Casimir bounds for Mn₁₀ as a 10-site fragment of the face-centred cubic lattice

All 10 sites are Mn³⁺ (s = 2). H = Σ J Sᵢ·Sⱼ over 17 bonds (model values, cm⁻¹):
J = 20 on 1–8, 1–9, 2–3, 2–8, 2–10, 3–9, 3–10, 8–9
J = 10 on 1–2, 1–7, 2–4, 2–9, 4–5, 4–10, 6–7, 7–9, 9–10
Bound E₀, the lowest of its 9,765,625 energies, by splitting H into solvable pieces.

Bounds are rounded outwards (lower ones down, upper ones up). Gaps, the slack and its shares come from the printed numbers.

If H is a sum of pieces, E₀ is at least the sum of their lowest eigenvalues. S(A) sums the spins on the sites A, so S(A)² = Σ s(s+1) + 2Σ Sᵢ·Sⱼ. Two such spins of sizes a and b, coupled to c (written a ⊗ b → c), have S(A)·S(B) = [c(c+1) − a(a+1) − b(b+1)]/2. Images are under (1 10)(2 9)(3 8)(4 7)(5 6).

Minimizing each bond, E₀ ≥ −9×10×2×(2 + 1) − 8×20×2×(2 + 1) = −1500. That would need S₂·S(1,3,4,8,9,10) = −6×6 = −36, below its minimum −26.

A star is a site with some of its neighbours. A linear program shares the couplings among stars:
  5 S₂·S(3,8,9,10) ≥ −5×2×(8 + 1) = −90; likewise S₉·S(1,2,3,8)
  10 S₁·S(2,8,9) ≥ −10×2×(6 + 1) = −140; likewise S₁₀·S(2,3,9)
  5 S₂·S(3,8,10) ≥ −5×2×(6 + 1) = −70; likewise S₉·S(1,3,8)
  10 S₃·S(2,9,10) ≥ −10×2×(6 + 1) = −140; likewise S₈·S(1,2,9)
  10 S₄·S(2,5,10) ≥ −10×2×(6 + 1) = −140; likewise S₇·S(1,6,9)
Pairs in several pieces get their full J: 2×10 = 20 on 1–8; 10 + 2×5 = 20 on 1–9, 2–3, 2–8; 2×5 = 10 on 2–9 (and pairs equivalent by symmetry). So E₀ ≥ −2×90 − 2×140 − 2×70 − 2×140 − 2×140 = −1160. No weights do better: ⟨Sᵢ·Sⱼ⟩ = −4 on 1–2, 1–7, 2–4, 2–8, 2–9, 3–9, 4–10, 7–9, 9–10; −5 on 1–8, 1–9, 2–3, 2–10, 3–10, 8–9; −6 on 4–5, 6–7 obeys all such inequalities at this energy. But it makes S(1,2,8,9)² = 24 + 2×(−3×4 − 3×5) = −30, below its minimum 0.

Adding triangles and tetrahedra:
  2.5 S(1,2,8,9)² ≥ 0; likewise S(2,3,9,10)²
  5 S₃·S(2,9,10) ≥ −5×2×(6 + 1) = −70; likewise S₈·S(1,2,9)
  2.5 S(1,2,8)² ≥ 0; likewise S(3,9,10)²
  5 S(1,7,9)² ≥ 0; likewise S(2,4,10)²
  2.5 S(1,8,9)² ≥ 0; likewise S(2,3,10)²
  5 S₂·S(3,8) ≥ −5×2×(4 + 1) = −50; likewise S₉·S(3,8)
  10 S₄·S₅ ≥ −10×2×(2 + 1) = −60; likewise S₆·S₇
Pairs in several pieces get their full J: 2×5 = 10 on 1–2, 2–9; 4×5 = 20 on 1–8, 2–3, 2–8; 10 + 2×5 = 20 on 1–9 (and pairs equivalent by symmetry). Subtract the squares' s(s+1) terms, 80×6 = 480. So E₀ ≥ −2×70 − 2×50 − 2×60 − 480 = −840. Bicliques such as S(2,9)·S(1,3,8,10) gain nothing.

S(A)², S(B)² and S(A)·S(B) commute, so mixed pieces are solvable too, bonded or not:
  20 S₃·S(2,9,10) + 5 S(2,9,10)² is least at 2 ⊗ 4 → 2: 20×(−10) + 5×20 = −100 [2 images]
  10 S₄·S(2,5,10) + 2.5 S(2,5,10)² is least at 2 ⊗ 4 → 2: 10×(−10) + 2.5×20 = −50 [2 images]
  −5 S₅·S(2,10) + 2.5 S(2,10)² is least at 2 ⊗ 2 → 4: −5×4 + 2.5×6 = −5 [2 images]
  −10 S₂·S₉ ≥ −10×2×2 = −40
Pairs in several pieces get their full J: 5 − 5 = 0 on 1–6, 2–5; 10 + 2×5 = 20 on 1–9; 2×10 − 10 = 10 on 2–9 (and pairs equivalent by symmetry). Subtract the squares' s(s+1) terms, 55×6 = 330. So E₀ ≥ −2×100 − 2×50 − 2×5 − 40 − 330 = −680.

Any state's mean energy bounds E₀ from above. A collinear state with 3, 4, 7, 8 down frustrates 1–2, 1–9, 2–9, 2–10, 9–10 and gives −6×80 − 6×40 + 3×40 + 2×80 = −440. In a coupled state Sᵢ acts as gᵢS(A) (projection theorem), with g = 1 at first. Joining A to B adds the energy K times the product S(A)·S(B), where K = Σ J gᵢgⱼ over the bonds between them:
  Align S(2,5,6,9) to 8: g = 1/4, inner bonds 10×4 = 40.
  Align S(3,4) to 4: g = 1/2.
  Align S(7,8) to 4: g = 1/2.
  S₁ with S(7,8), 2 ⊗ 4 → 4: product (20 − 6 − 20)/2 = −3, K = 10×(1/2) + 20×(1/2) = 15, energy −45; g scales by (6 − 3)/20 = 3/20 and 17/20.
  S(3,4) with S₁₀, 4 ⊗ 2 → 4: product (20 − 20 − 6)/2 = −3, K = 20×(1/2) + 10×(1/2) = 15, energy −45; g scales by (20 − 3)/20 = 17/20 and 3/20.
  S(1,7,8) with S(2,5,6,9), 4 ⊗ 8 → 4: product (20 − 20 − 72)/2 = −36, K = 10×(3/20)×(1/4) + 20×(3/20)×(1/4) + 2×10×(1/4)×(17/40) + 2×20×(1/4)×(17/40) = 7.5, energy −270; g scales by (20 − 36)/20 = −4/5 and 9/5.
  S(1,2,5…9) with S(3,4,10), 4 ⊗ 4 → 0: product (0 − 20 − 20)/2 = −20, K = 2×20×(17/40)×(9/20) + 2×10×(17/40)×(9/20) + 20×(3/20)×(9/20) + 10×(3/20)×(9/20) = 13.5, energy −270.
So E₀ ≤ 40 − 2×45 − 2×270 = −590, with S = 0.

method | certified E₀ | relative gap to −640.09
17 bonds | ≥ −1500.00 | 134%
+ 152 stars | ≥ −1160.00 | 81%
+ 12 triangles and tetrahedra | ≥ −840.00 | 31%
+ 21 bicliques | ≥ −840.00 | 31%
7 pieces as above | ≥ −680.00 | 6.2%
SDP, ⟨O†O⟩ ≥ 0 for O linear in the spins (25 moments, <0.1 s) | ≥ −778.48 | 22%
SDP, O quadratic (560 moments, 0.4 s) | ≥ −651.26 | 1.7%
collinear | ≤ −440.00 | 31%
coupled | ≤ −590.00 | 7.8%
matrix-product state (80 multiplets kept, S = 0, 2 s) | ≤ −640.09 | 0

Uncertified ⟨Sᵢ·Sⱼ⟩, averaged over images, in the matrix-product state (coupled state in brackets): −0.62 (−1.35) on 1–2, −2.96 (−1.50) on 1–7, −1.83 (−1.50) on 1–8, −1.98 (−1.35) on 1–9, −3.54 (−3.83) on 2–3, −1.88 (−3.83) on 2–4, −4.18 (−3.83) on 2–8, 3.66 (4.00) on 2–9, −5.31 (−3.83) on 4–5. The last split's slack, −640.09 + 680 = 39.91, divides among its pieces by how far their means in that state (from unrounded correlations) exceed their minima:
piece | mean | minimum | share with images
20 S₃·S(2,9,10) + 5 S(2,9,10)² | −90.35 | −100 | 48%
10 S₄·S(2,5,10) + 2.5 S(2,5,10)² | −45.6 | −50 | 22%
−5 S₅·S(2,10) + 2.5 S(2,10)² | −0.7 | −5 | 22%
−10 S₂·S₉ | −36.6 | −40 | 9%
Rounding makes the shares total 101%.